Slowest relaxation of a stirred mixture of 4 species

N particles react by
2A ⇌ B + C, k = 3 forward, 2 back
A + B ⇌ 2D, k = 1 forward, 4 back
A + D ⇌ 2D, k = 1 forward, 2 back
2B ⇌ 2C, k = 9 forward, 4 back
B + D ⇌ 2C, k = 9 forward, 2 back
2C ⇌ 2D, k = 1 forward, 9 back
C + D ⇌ 2D, k = 1 forward, 3 back
at rates k·nn′/N, or k·n(n − 1)/N for like reactants. Bound the master equation's least nonzero decay rate Δ, over all compositions, as N → ∞.

All bounds are rounded outwards (lower ones down, upper ones up). The percentage width comes from the printed bounds.

Write dp/dt = −Hp/N. Detailed balance holds at A:B:C:D = 2:2:3:1, so H is similar to a sum of positive terms hᵢⱼ, one for each pair of particles. Two particles: H = [[6,−2], [−6,2]] on AA,BC; H = [[1,0,0,0,0,0,−8], [0,1,0,0,0,0,−4], [0,0,18,0,−8,0,0], [0,0,0,9,−4,0,0], [0,0,−18,−9,14,0,−18], [0,0,0,0,0,1,−6], [−1,−1,0,0,−2,−1,36]] on AB,AD,BB,BD,CC,CD,DD; and H = 0 on any other pair. So a pair term has norm at most 38.663.

Upper bounds. The fractions obey a′ = −6a² − ab − ad + 4bc + 6d², b′ = 3a² − ab − 18b² − 2bc − 9bd + 10c² + 4d², c′ = 3a² + 18b² − 2bc + 18bd − 14c² − cd + 21d², d′ = 2ab + ad − 9bd + 4c² + cd − 31d². Near an equilibrium, linear observables are eigenfunctions up to an error of order 1/√N, so each nonzero eigenvalue x of the linearized dynamics is at least Δ. Its matrix is minus the Jacobian. For example, by composition A:B:C:D,
2:2:3:1 has [[27,−10,−8,−10], [−10,89,−56,10], [−12,−84,89,−75], [−5,5,−25,75]]/8, x(64x³ − 2240x² + 21227x − 55975) = 0, so Δ ≤ 4.497.

Lower bounds. H² sums products of pair terms that coincide (≥ 0), share one particle (T) or are disjoint (R ≥ 0). If T + tR ≥ κH for n particles and some fixed t, averaging over the n-subsets of N particles gives T + tR(n − 3)/(N − 3) ≥ κH(N − 2)/(n − 2). For large N the left side is at most H², so Δ ≥ κ/(n − 2).

Lower bounds on Δ as n grows. Knabe's version uses only the n-particle gap ε and the pair term's norm, and the other columns are κ/(n − 2):
n | largest matrix | gap ε of H ≥ | Knabe (ε − 38.663)/(n − 2) | t = 0 | t = 1 | t = 100 | seconds
3 | 20 | 0.7048 | none | fails (≈ −14) | fails (≈ −14) | fails (≈ −14) | 0.02
4 | 35 | 2.255 | none | fails (≈ −5.8) | fails (≈ −4.9) | 1.12 | 0.03
5 | 56 | 4.141 | none | fails (≈ −2.8) | fails (≈ −0.70) | 4.421 | 0.03
7 | 120 | 9.207 | none | fails (≈ −0.39) | 1.04 | 4.472 | 0.06
10 | 286 | 20.17 | none | 0.141 | 2.02 | 4.483 | 0.4

So 4.483 ≤ Δ ≤ 4.497, a width of 0.31% of the upper bound. A worst state (uncertified) at n = 10, t = 100 has mean composition 30:23:35:12%, against 25.0:25.0:37.5:12.5% for the best equilibrium above.